Gap of an XYZ ferromagnet at its factorizing field on the honeycomb lattice

Spins ½ sit on the honeycomb lattice (each site has 3 neighbours). H sums a term h over the bonds: P + (1/2)Q, where P projects on 3|↑↑⟩ − 4|↓↓⟩ and Q on the singlet. Bound the least nonzero level Δ in the limit of large tori.

All bounds are rounded outwards (lower ones down, upper ones up). The percentage width comes from the printed bounds.

In Pauli matrices, h = 3/8 − (73/200)XX′ + (23/200)YY′ + (1/8)ZZ′ − (7/100)(Z + Z′). The two uniform products of |↑⟩ ± (√3/2)|↓⟩ have zero energy, and overlap by 1/7 per site.

Upper bounds. Call one ground state's spin 0 and the orthogonal spin 1. Then h gives 01 the energy 73/100 and 11 the energy 1/25, with amplitude 23/100 for 01 ↔ 10 and −2√3/25 for 01 ↔ 11. Waves of a few flips become orthogonal to both ground states on large tori. One flip spread evenly over all sites costs 3 × 24/25 = 72/25. The normalized uniform waves of one flip and two on bonds have the matrix [[72/25,−6√2/25], [−6√2/25,74/25]], whose lowest level gives Δ ≤ 2.58. The best one-flip Bloch wave found gives Δ ≤ 1.501. Allowing up to 5 moves away from one flip gains nothing in the first 4 digits.

Lower bounds come from H² ≥ γH. In H², products of disjoint bonds are ≥ 0, and adjacent ones obey {h,h′} ≥ −c(h + h′), with c set by the worse parity sector of three spins:
on ↓↑↑, ↑↓↑, ↑↑↓, ↓↓↓: h + h′ = [[61,−25,0,−48], [−25,50,−25,0], [0,−25,61,−48], [−48,0,−48,128]]/100, {h,h′} = [[1800,−1525,2929,−4272], [−1525,1250,−1525,2400], [2929,−1525,1800,−4272], [−4272,2400,−4272,8192]]/10000, c = 0.1851 ≤ 0.186
Also (1/2)h ≤ h² ≤ h. So each bond is left with γ = 1/2 − 4 × 0.186 ≈ −0.24, which proves nothing.

Knabe's argument squares the star of bonds at each site, which counts each adjacent pair once and each h² twice. The star of 3 has gap ≥ 0.605 (a root of 1250x³ − 6250x² + 9277x − 3603). Then each bond is left with γ = 0.605 + 0.605 − 1, and Δ ≥ 0.21.
The hexagons of bonds have gap 1. Square each instead, correct the count of h², and pay c for the adjacent pairs left over. Then each bond is left with γ = 2 × 1 − 1, and Δ ≥ 1.

A semidefinite program instead splits H² − γH, sharing out its nearby products and each P and Q among clusters so that every cluster's operator is ≥ 0:
clusters added | shapes so far | unknown weights | Δ ≥ | seconds
three connected sites | 1 | 2 | 0.0547 | 0.01
a site with its neighbours and all their mutual bonds | 2 | 5 | 0.568 | 0.02
loops of 6 sites | 3 | 10 | 1.436 | 0.04
all connected sets of 4 | 5 | 22 | 1.445 | 0.06
all connected sets of 5 | 9 | 66 | 1.459 | 0.1
Without the products of disjoint bonds, the last row would give 0.569.

So 1.459 ≤ Δ ≤ 1.501, a width of 2.8% of the upper bound.